Three different atoms in a one-dimensional trap

Atoms A, B and C of masses 3, 4 and 6 move on a continuous line, each in a harmonic trap with ħ = ω = 1. Pairs repel by gδ(x − x′), with g(AB) = 3, g(AC) = 3 and g(BC) = 0.5. E is the lowest level of even parity of the internal motion, without the centre of mass's ½.

Bounds are rounded outwards (lower ones down, upper ones up). Gaps come from the printed numbers.

In mass-scaled coordinates this is a plane oscillator, where a pair of reduced mass μ makes a δ line of strength γ = g√μ: 3√(12/7) = 3.9279 for AB, 3√2 = 4.2426 for AC and 0.5√(12/5) = 0.77460 for BC. Each ordering fills a wedge of angle φ, with cos²φ = (12/7) × 2/3² = 8/21 (51.89°) for BAC, cos²φ = (12/7) × (12/5)/4² = 9/35 (59.53°) for ABC and cos²φ = 2 × (12/5)/6² = 2/15 (68.58°) for ACB. Free levels are 1, 3, 3, 3, 5, 5, 5, 5, …, and hard cores on all three pairs give 1 + 180°/68.58° in ACB, so 1 ≤ E ≤ 3.625.

In the free state with (0, 0) quanta along and across AB, √π V = 3.9279 + 4.2426 + 0.77460 ≈ 8.945, so first order estimates 1 + 8.945/√π = 6.047, beyond even the hard-core value.

Weinstein weakens each line by letting it act on only n Hermite modes. With G their free resolvent, each negative eigenvalue of 1/γ + G(ε) is a level lifted above ε. Take ε = 2.25 and the mode exp(−x²/2), which leaves 1.75 for the motion across. On one line G = Γ(−0.625)/2Γ(−0.125) = 0.2175. Between lines √π G = Σⱼ C(2j, j) 4⁻ʲ cos²ʲφ/(2j + 1 − ε):
AB and AC: −1/1.25 + (4/21)/0.75 + (8/147)/2.75 + (160/9261)/4.75 + (160/27783)/6.75 + …, so the whole series gives G = −0.2942
AB and BC: −1/1.25 + (9/70)/0.75 + (243/9800)/2.75 + 0.00531/4.75 + 0.00120/6.75 + …, so G = −0.3488
AC and BC: −1/1.25 + (1/15)/0.75 + (1/150)/2.75 + (1/1350)/4.75 + 8.64×10⁻⁵/6.75 + …, so G = −0.3997.
On AB, AC and BC, 1/γ + G = [[0.2546 + 0.2175, −0.2942, −0.3488], [−0.2942, 0.2357 + 0.2175, −0.3997], [−0.3488, −0.3997, 1.2910 + 0.2175]], with eigenvalues −0.016, 0.756 and 1.69. Of one free level under 2.25, none can stay, so E ≥ 2.25. At 2.3, [[0.519, −0.266, −0.324], [−0.266, 0.500, −0.379], [−0.324, −0.379, 1.555]] lifts zero of one, too few.

Rayleigh–Ritz with polynomials in each wedge's polar coordinates gives upper bounds. Gaps are relative to the shift from 1, about 1.60.
n | trial functions | lower | upper | gap | time
1 | 7 | 2.25 | 2.69 | 28% | 70 ms
2 | 19 | 2.572 | 2.603 | 1.9% | 80 ms
4 | 61 | 2.5965 | 2.6015 | 0.31% | 0.099 s
8 | 127 | 2.6001 | 2.6015 | 0.088% | 0.14 s
16 | 271 | 2.60105 | 2.60141 | 0.023% | 0.29 s
32 | 433 | 2.60129 | 2.60141 | 0.0075% | 0.73 s
So 2.60129 ≤ E ≤ 2.60141. Eight modes give 2.050 without AB (whose trial ⟨V⟩ is 0.108), 2.002 without AC (whose trial ⟨V⟩ is 0.120) and 2.207 without BC (whose trial ⟨V⟩ is 0.294).

The same methods enclose the other low levels of this symmetry.
level | free | bounds (lower at n = 8) | all cores hard
second | 3 | [3.637649, 3.637659] | 1 + 180°/59.53° ≈ 4.024 in ABC
third | 3 | [3.970036, 3.970106] | 1 + 180°/51.89° ≈ 4.469 in BAC
fourth | 3 | [4.4950, 4.4988] | 3 + 180°/68.58° ≈ 5.625 in ACB
fifth | 5 | [5.330342, 5.330357] | 3 + 180°/59.53° ≈ 6.024 in ABC
sixth | 5 | [5.604240, 5.604270] | 1 + 360°/68.58° ≈ 6.249 in ACB

Scaling all couplings:
g(AB), g(AC), g(BC) | lower at n = 16 | upper
0.3, 0.3, 0.05 | 1.424950 | 1.424975
1.5, 1.5, 0.25 | 2.22691 | 2.22722
6, 6, 1 | 2.95109 | 2.95137
30, 30, 5 | 3.481386 | 3.481430